Three-index conditions on a few orbitals: 1,3,4-oxadiazole (C₂H₂N₂O) with C–H at 2.1 Å, (10e, 10o)

The model geometry is planar C2v, with these bond lengths in Å: C1–N1, C2–N2 1.29; each C–O 1.34; N1–N2 1.35; C1–H1, C2–H2 1.07. Angles: C2–O–C1 102°, H1–C1–O 120°. From there C1–H1 and C2–H2 are set to 2.1 Å, the pieces moving rigidly. H is the Coulomb Hamiltonian of 10 electrons in the 10 natural orbitals of a ¹A₁ CASSCF/6-31G solution, with 13 inner orbitals (7 a₁, 1 b₁, 5 b₂) kept full. This finite model is defined by its integrals in double precision, and its lower bounds say nothing about the continuum.

Orbitals (C2v labels; main atomic weights):
1 (a₁): σ(N1–N2); N 2p 85%
2 (b₁): π(C–N, N–N); N 2p 78%, C 2p 19%
3 (a₂): π(C–N); C 2p 64%, N 2p 36%
4 (a₁): σ(C–H); H 1s 43%, C 2p 32%
5 (b₂): σ(C–H); H 1s 47%, C 2p 39%
6 (a₁): σ*(C–H); H 1s 56%, C 2p 22%
7 (b₂): σ*(C–H); H 1s 53%, C 2p 32%
8 (b₁): π*(C–N, C–O); C 2p 65%, N 2p 22%
9 (a₂): π*(C–N, N–N); N 2p 64%, C 2p 36%
10 (b₂): σ*(N1–N2); N 2p 74%, N 2s 22%

The determinant Φ with occupations |2222200000⟩ lies at −260.0282 hartree. E is H's lowest singlet eigenvalue, in millihartree (mEh) from there, and −E will be called the correlation energy. On which orbitals must T1 and T2′ be imposed to mend the DQG lower bound?

Energy bounds are rounded outwards (lower ones down, upper ones up). The gaps and percentages that follow come from the printed numbers.

⟨H⟩ is linear in the one- and two-electron density matrices (the moments), so its minimum under conditions that every state obeys is a lower bound, here certified in interval arithmetic. The minimizing moments are called the optimum. With annihilators a, occupations n = a†a and their total N, ⟨B†B⟩ ≥ 0 for any linear combination B of monomials aa (D), a†a† (Q) or a†a (G). For aaa (T1) or a†aa (T2), the three-electron terms cancel in ⟨B†B + BB†⟩ ≥ 0. T2′ is ⟨B†B + CC†⟩ ≥ 0, where C is of type a†aa and B adds single annihilators to it. The moments are spin-invariant, and obey the sum rules ⟨X(N − 10)⟩ = ⟨XS_z⟩ = 0 for X = 1 or a†a.

Full CI (4,936 ¹A₁ functions) gives a state Ψ with the leading weights |2222200000⟩ 0.664, |2221111000⟩ 0.101, |2222020000⟩ 0.029, |2220220000⟩ 0.025, |2222002000⟩ 0.025, |2112200110⟩ 0.023 and occupations 1.971, 1.930, 1.881, 1.732, 1.718, 0.285, 0.267, 0.105, 0.084, 0.027. Ψ proves E ≤ −259.58 and is numerically exact, so a lower bound's gap to that is its own slack. DQG gives E ≥ −296.7 in 0.9 s, a gap of 37.12 mEh, or 14% of the correlation energy.

Restricted to k orbitals, T1 and T2′ are matrices with one row for each operator, or k(2k² − k + 1) spin-adapted rows. The DQG optimum, with (uncertified) occupations 1.961, 1.917, 1.840, 1.725, 1.704, 0.311, 0.278, 0.129, 0.096, 0.038, violates them by over 10⁻⁵ on 6 of the 45 pairs, 66 of the 120 triples and 187 of the 210 quadruples of orbitals. An eigenvalue is the least value of a condition's mean square over B with coefficients of norm 1. Each line below adds the conditions on one of the most violated sets to DQG, or on all sets of a size at once, as separate matrices.
orbitals | rows | lowest eigenvalue | E ≥ | DQG gap closed
{8,9} | 14 | −0.010 | −296.6 | 0.3%
{2,7} | 14 | −0.0081 | −296.7 | 0%
{2,8,9} | 48 | −0.015 | −296.5 | 0.5%
{2,6,7} | 48 | −0.014 | −296.7 | 0%
{3,8,9} | 48 | −0.013 | −296.5 | 0.5%
{2,3,8,9} | 116 | −0.017 | −295.1 | 4.3%
{2,4,8,9} | 116 | −0.017 | −296.5 | 0.5%
{4,5,8,9} | 116 | −0.017 | −296.5 | 0.5%
{2,5,8,9} | 116 | −0.016 | −296.5 | 0.5%
all pairs | 630 | – | −296.4 | 0.8%
all triples | 5760 | – | −295.2 | 4.0%

Now grow the best of those quadruples, 2 [π(C–N, N–N)], 3 [π(C–N)], 8 [π*(C–N, C–O)] and 9 [π*(C–N, N–N)], by adding each time the orbital that exposes the lowest eigenvalue. The DQG optimum violates T1 on the set. For B = a₉↑a₃↑a₂↑ (braces are anticommutators), {B†, B} = n₂↑n₃↑n₉↑ + (1−n₂↑)(1−n₃↑)(1−n₉↑) = 1 − n₂↑ − n₃↑ − n₉↑ + n₂↑n₃↑ + n₂↑n₉↑ + n₃↑n₉↑ has the mean 0.003 in Ψ, but −0.010 in that optimum.
The DQG optimum violates T2′ on the set. Take B₁ = a†₉↓a₈↑a₂↑ and B₂ = a†₈↓a₉↑a₂↑.
rounded mean of | Ψ | DQG
{B₁†, B₁} = n₂↑n₈↑(1−n₉↓) + (1−n₂↑)(1−n₈↑)n₉↓ = n₉↓ + n₂↑n₈↑ − n₂↑n₉↓ − n₈↑n₉↓ | 0.040 | 0.035
{B₂†, B₂} = n₂↑(1−n₈↓)n₉↑ + (1−n₂↑)n₈↓(1−n₉↑) | 0.016 | 0.005
{B₁†, B₂} = −[n₂↑ + (1−n₂↑)]a†₈↑a†₈↓a₉↓a₉↑ = −a†₈↑a†₈↓a₉↓a₉↑ | −0.018 | −0.022
In the last column the cross term's size exceeds the Cauchy–Schwarz limit √(0.035×0.005) = 0.013. For B = B₁ + 2B₂, ⟨B†B + BB†⟩ = 0.035 + 4×0.005 − 4×0.022 = −0.033, against 0.032 in Ψ. With 116 rows on {2,3,8,9} (1.1 s), E ≥ −295.1: 4.3% of the DQG gap is closed.

Adding orbital 1, 4, 5, 6, 7 or 10 would expose an eigenvalue of −0.0077, −0.0096, −0.0049, −0.0012, −0.0055 or −0.0075, so 4 [σ(C–H)] is next. The previous optimum violates T1 on the enlarged set. Take B₁ = a₈↑a₄↓a₃↑ and B₂ = a₈↓a₄↑a₃↑.
rounded mean of | Ψ | optimum
{B₁†, B₁} = n₃↑n₄↓n₈↑ + (1−n₃↑)(1−n₄↓)(1−n₈↑) = 1 − n₃↑ − n₄↓ − n₈↑ + n₃↑n₄↓ + n₃↑n₈↑ + n₄↓n₈↑ | 0.0234 | 0.0086
{B₂†, B₂} = n₃↑n₄↑n₈↓ + (1−n₃↑)(1−n₄↑)(1−n₈↓) | 0.0128 | −0.0001
{B₁†, B₂} = [n₃↑ + (1−n₃↑)]a†₄↓a†₈↑a₈↓a₄↑ = a†₄↓a†₈↑a₈↓a₄↑ | −0.0006 | 0.0074
The last column's −0.0001 for B₂ is already impossible, and the cross term makes it worse. For B = B₁ − B₂, ⟨B†B + BB†⟩ = 0.0086 − 0.0001 − 2×0.0074 = −0.0063, against 0.0374 in Ψ.
The previous optimum violates T2′ on the enlarged set. Take B₁ = a†₈↓a₉↑a₄↓, B₂ = a†₂↑a₄↑a₃↑, B₃ = a†₉↓a₈↓a₄↑ and B₄ = a†₉↓a₈↑a₄↓, with {B₁†, B₂} = {B₁†, B₃} = {B₂†, B₄} = 0.
rounded mean of | Ψ | optimum
{B₁†, B₁} = n₄↓(1−n₈↓)n₉↑ + (1−n₄↓)n₈↓(1−n₉↑) = n₈↓ − n₄↓n₈↓ + n₄↓n₉↑ − n₈↓n₉↑ | 0.0293 | 0.0359
{B₂†, B₂} = (1−n₂↑)n₃↑n₄↑ + n₂↑(1−n₃↑)(1−n₄↑) | 0.0350 | 0.0313
{B₃†, B₃} = n₄↑n₈↓(1−n₉↓) + (1−n₄↑)(1−n₈↓)n₉↓ | 0.0465 | 0.0224
{B₄†, B₄} = n₄↓n₈↑(1−n₉↓) + (1−n₄↓)(1−n₈↑)n₉↓ | 0.0340 | 0.0134
{B₁†, B₄} = −[n₄↓ + (1−n₄↓)]a†₉↑a†₉↓a₈↓a₈↑ = −a†₉↑a†₉↓a₈↓a₈↑ | −0.0179 | −0.0193
{B₂†, B₃} = −[n₄↑ + (1−n₄↑)]a†₃↑a†₉↓a₈↓a₂↑ = −a†₃↑a†₉↓a₈↓a₂↑ | −0.0257 | −0.0244
{B₃†, B₄} = [(1−n₉↓) + n₉↓]a†₄↑a†₈↓a₈↑a₄↓ = a†₄↑a†₈↓a₈↑a₄↓ | −0.0006 | 0.0074
For B = B₁ − B₂ − 2B₃ + 2B₄, the last column gives ⟨B†B + BB†⟩ = 0.0359 + 0.0313 + 4×0.0224 + 4×0.0134 − 4×0.0193 − 4×0.0244 − 8×0.0074 = −0.0236, against 0.2167 in Ψ. With 230 rows on {2,3,4,8,9} (1.2 s), E ≥ −295.0: 4.6% of the DQG gap is closed.

Adding orbital 1, 5, 6, 7 or 10 would expose an eigenvalue of −0.010, −0.014, −0.0096, −0.018 or −0.0085, so 7 [σ*(C–H)] is next. The previous optimum violates T1 on the enlarged set. Take B₁ = a₇↑a₃↓a₃↑, B₂ = a₈↑a₄↓a₃↑ and B₃ = a₉↑a₄↓a₂↑, with {B₁†, B₃} = 0.
rounded mean of | Ψ | optimum
{B₁†, B₁} = n₃↑n₃↓n₇↑ + (1−n₃↑)(1−n₃↓)(1−n₇↑) = 1 − n₃↑ − n₃↓ − n₇↑ + n₃↑n₃↓ + n₃↑n₇↑ + n₃↓n₇↑ | 0.1447 | 0.1331
{B₂†, B₂} = n₃↑n₄↓n₈↑ + (1−n₃↑)(1−n₄↓)(1−n₈↑) | 0.0234 | 0.0180
{B₃†, B₃} = n₂↑n₄↓n₉↑ + (1−n₂↑)(1−n₄↓)(1−n₉↑) | 0.0225 | 0.0175
{B₁†, B₂} = [n₃↑ + (1−n₃↑)]a†₃↓a†₇↑a₈↑a₄↓ = a†₃↓a†₇↑a₈↑a₄↓ | −0.0248 | −0.0310
{B₂†, B₃} = [n₄↓ + (1−n₄↓)]a†₃↑a†₈↑a₉↑a₂↑ = a†₃↑a†₈↑a₉↑a₂↑ | 0.0153 | 0.0155
For B = B₁ + 4B₂ − 3B₃, the last column gives ⟨B†B + BB†⟩ = 0.1331 + 16×0.0180 + 9×0.0175 − 8×0.0310 − 24×0.0155 = −0.0414, against 0.1560 in Ψ.
The previous optimum violates T2′ on the enlarged set. Take B₁ = a†₄↓a₃↓a₃↑, B₂ = a†₇↑a₈↑a₃↑ and B₃ = a†₇↑a₉↑a₂↑, with {B₁†, B₃} = 0.
rounded mean of | Ψ | optimum
{B₁†, B₁} = n₃↑n₃↓(1−n₄↓) + (1−n₃↑)(1−n₃↓)n₄↓ = n₄↓ + n₃↑n₃↓ − n₃↑n₄↓ − n₃↓n₄↓ | 0.1457 | 0.1275
{B₂†, B₂} = n₃↑(1−n₇↑)n₈↑ + (1−n₃↑)n₇↑(1−n₈↑) | 0.0234 | 0.0210
{B₃†, B₃} = n₂↑(1−n₇↑)n₉↑ + (1−n₂↑)n₇↑(1−n₉↑) | 0.0226 | 0.0113
{B₁†, B₂} = [n₃↑ + (1−n₃↑)]a†₃↓a†₇↑a₈↑a₄↓ = a†₃↓a†₇↑a₈↑a₄↓ | −0.0248 | −0.0310
{B₂†, B₃} = [(1−n₇↑) + n₇↑]a†₃↑a†₈↑a₉↑a₂↑ = a†₃↑a†₈↑a₉↑a₂↑ | 0.0153 | 0.0155
For B = B₁ + 3B₂ − 3B₃, the last column gives ⟨B†B + BB†⟩ = 0.1275 + 9×0.0210 + 9×0.0113 − 6×0.0310 − 18×0.0155 = −0.0468, against 0.1355 in Ψ. With 402 rows on {2,3,4,7,8,9} (1.5 s), E ≥ −294.0: 7.3% of the DQG gap is closed.

Adding orbital 1, 5, 6 or 10 would expose an eigenvalue of −0.016, −0.019, −0.019 or −0.0088, so 5 [σ(C–H)] is next. With 644 rows on {2,3,4,5,7,8,9} (2.2 s), E ≥ −292.3: 12% of the DQG gap is closed.

Adding orbital 1, 6 or 10 would expose an eigenvalue of −0.020, −0.046 or −0.014, so 6 [σ*(C–H)] is next. With 968 rows on {2,3,4,5,6,7,8,9} (4.2 s), E ≥ −284.3: 33% of the DQG gap is closed.

Adding orbital 1 or 10 would expose an eigenvalue of −0.027 or −0.022, so 1 [σ(N1–N2)] is next. With 1,386 rows on {1,2,3,4,5,6,7,8,9} (8.5 s), E ≥ −274.81: 59% of the DQG gap is closed.

Orbital 10 [σ*(N1–N2)] comes last. With 1,910 rows on {1,2,3,4,5,6,7,8,9,10} (15 s), E ≥ −261.91: 94% of the DQG gap is closed, and 2.33 mEh (0.90% of the correlation energy) is left.

So 9 of the 10 orbitals, with 73% of the rows, bring 63% of what all 10 gain.